Stark shift of 3-methylthiophene at 30 kV/cm

Treat 3-methylthiophene (SMILES Cc1ccsc1) as a rigid rotor with principal axes a, b and c, ignoring nuclear spin. Its calculated dipole (B3LYP/def2-SVPD) is 0.9 D along the a axis and 0.26 D along the b axis. With no angular momentum about the field, a state is a function of the field's direction n = (x, y, z) in the frame (a, b, c). In GHz, with its rounded rotational constants, a coupling of 0.5034 per D·kV/cm and L = −i n×∇ on the unit sphere,

H = 6.92 L_x² + 2.43 L_y² + 1.82 L_z² − 13.6x − 3.9y.

Bound its lowest eigenvalue E, and how well 30 kV/cm orients the dipole. All claims are about this model, not about experiment.

Bounds, including derived ones and any figure marked "at least", are rounded outwards (lower ones down, upper ones up), and the field term's minimum is rounded down. Gaps and percentages come from the printed bounds.

The field term alone gives E ≥ −14.1482. To use the kinetic energy, take Barta's bound E ≥ min Hψ/ψ with ψ = exp(k·n). The linear part of this local energy is (4.25k_x − 13.6)x + (8.74k_y − 3.9)y, when k_z = 0, and the rest is −6.92(n×k)_x² − 2.43(n×k)_y² − 1.82(n×k)_z². Cancelling the linear part, with k ≈ (3.2, 0.446, 0), proves E ≥ −26.3, worse than before. The better choice k = (1.4, 0.27, 0) has

Hψ/ψ ≈ −7.65x − 1.5402y − 0.1327x² + 1.3759xy − 3.5672y² − 5.2673z².

Add 5.268(x² + y² + z² − 1), which is zero, and complete the squares:

5.135(x + 0.134y − 0.7448)² + 1.609(y − 0.1602)² + 0.000732z² − 8.1583.

Done in exact fractions, this gives E ≥ −8.159.

From above, k = (1.73, 0.3, 0) has |⟨n⟩| = coth 2|k| − 1/(2|k|) = 0.717016, with |k| = 1.75582, and energy (0.717016/1.75582)(2.125·1.73² + 4.37·0.3² − 13.6·1.73 − 3.9·0.3). Hence E ≤ −7.328.

For a convergent ladder, keep the spherical harmonics up to J, and within the rest replace the field term by its minimum, about −14.1482. That lowers H and leaves only shell J + 1 coupled; higher shells lie above 1.82(J + 2)(J + 3) − 14.1482. At J = 0 the coupled levels solve E = −13.6²/[3(−9.90 − E)] − 3.9²/[3(−5.41 − E)], the rest of shell 1 lies at −4.80, and the bound is the least of all these.

J | lower | Ritz (upper) | gap/|E| | time
0 | −15 | 0 | 204% | 5 ms
1 | −9.3 | −6.2 | 42% | 5 ms
2 | −7.44 | −7.27 | 2.3% | 5 ms
3 | −7.3680 | −7.3638 | 0.057% | 7 ms
4 | −7.366792 | −7.366739 | 0.00072% | 8 ms
5 | −7.3667819 | −7.3667814 | 6.8×10⁻⁶% | 20 ms

So the exponentials miss E by 11% from below and 0.53% from above, and the ladder passes them at J = 2 and J = 3. Second-order perturbation theory, −(13.6²/4.25 + 3.9²/8.74)/3 = −15.09, is too low by at least 7.7. Harmonic libration about the field, with quanta 7.176 and 8.855, gives half their sum less 14.1482, or −6.133, too high by at least 1.2. Taken alone, the dipole along a gives [−7.1116, −7.1115] and the dipole along b gives [−0.55616, −0.55615]; their sum is too low by at least 0.30.

E is concave in the field, and its slope against the relative field is −√(13.6² + 3.9²)⟨cos⟩, for the angle between dipole and field. At 29.7 and 30.3 kV/cm it is at least −7.26572 and −7.46806, against at most −7.36678 midway. So (−7.26572 + 7.36678)/0.01 ≤ √(13.6² + 3.9²)⟨cos⟩ ≤ (−7.36678 + 7.46806)/0.01, and for 3-methylthiophene ⟨cos⟩ lies in [0.7142, 0.7159]. The last Ritz state has ⟨n⟩ = (0.707, 0.13, 0), uncertified, for a dipole along (0.961, 0.276, 0). The next eigenvalue of this H, 4.25 above E without a field, lies in [3.758008, 3.758023] by the last row's matrices, which is 11.1247 to 11.1249 above it.

Gaps and ratios use the printed bounds unless stated. Intermediate decimals and uncertified values are each rounded from full precision, but the libration estimate uses the printed ones. The comparisons with E use the table's best bounds, which are tighter than the worked exponentials'.